Proving the ground-state spin of a seven-site cluster with 10 bonds as a hopping varies

The seven sites have one orbital each, and the 10 bonds are 1–2–3–4–5–6, 1–3, 1–5, 1–6, 3–7 and 5–7. The Hamiltonian is H = −t Σ hᵢⱼ + U Σ nᵢ↑nᵢ↓, where hᵢⱼ = Σσ (c†ᵢσ cⱼσ + h.c.) hops along a bond. Here t = 1 and U = 8, so energies are in units of t.

Let H(λ) be this Hamiltonian with the hopping on 1–3 and 1–5 multiplied by λ. E(S) is the finite model's lowest energy with five electrons and total spin S. Which spin is lowest at each point of 1 ≤ λ ≤ 2.4?

Lower bounds are rounded down, intervals where the spin is proved are rounded inwards, and those that contain a crossing outwards. Percentages come from the printed intervals.

Values on a grid prove nothing in between, but each E is a minimum of functions linear in λ, and so is concave. It therefore lies above the chord through any two lower bounds, between their points, and below the straight line ⟨H(λ)⟩ of any one trial state, whose slope is that state's hopping energy on the scaled bonds per unit λ. The lower bounds below come from verified Cholesky factorizations (the numbers of multiplets are 490 for S = 1/2 and 224 for S = 3/2; 0.4 s in all), and the lines from the lowest state at each point, rounded upwards.

λ | E(1/2) ≥ | line above E(1/2) | E(3/2) ≥ | line above E(3/2) | other spins ≥
1 | −5.8100 | −4.6415 − 1.1684λ | −5.7201 | −4.3747 − 1.3452λ | −3.8409
1.5 | −6.4746 | −4.2594 − 1.4767λ | −6.4597 | −4.0594 − 1.6001λ | −4.1639
1.65 | −6.7021 | −4.1365 − 1.5548λ | −6.7045 | −3.9598 − 1.6634λ | −4.2789
1.8 | −6.9408 | −4.0114 − 1.6273λ | −6.9585 | −3.8585 − 1.7221λ | −4.4010
2.4 | −7.9940 | −3.5 − 1.8724λ | −8.0544 | −3.4396 − 1.9228λ | −4.9498

The lines above E(3/2) from λ = 1.8 and 2.4 meet at λ ≈ 2.0872, at a height of −7.4529. The nearest rival chord, under E(1/2), is at −7.4449 there and clears both ends too, so S = 3/2 on that whole interval. Between λ = 1.5 and 1.65, the chord under E(3/2) minus the line −4.2594 − 1.4767λ above E(1/2) goes from 0.01475 to −0.008545, which gives S = 1/2 from 1.5 up to 1.594. Between λ = 1.65 and 1.5, the chord under E(1/2) minus the line −3.9598 − 1.6634λ above E(3/2) goes from 0.00231 to −0.0197, which gives S = 3/2 from 1.65 down to 1.635. The points were chosen one at a time, each near the middle of a long stretch that was still open. Using every interval's chords and the lines from its two ends, they decide this much:

point added | proved | share of the range left open
1 and 2.4 | S = 1/2 on (1, 1.17); S = 3/2 on (2.24, 2.4) | 76%
1.5 | S = 1/2 on (1, 1.54); S = 3/2 on (2.15, 2.4) | 44%
1.8 | S = 1/2 on (1, 1.57); S = 3/2 on (1.7, 2.4) | 9.3%
1.65 | S = 1/2 on (1, 1.616); S = 3/2 on (1.635, 2.4) | 1.4%

The doublet and the quartet cross somewhere in 1.616 ≤ λ ≤ 1.635. At λ = 1.65 their lines' slopes are −1.5548 and −1.6634, so raising λ favours the quartet.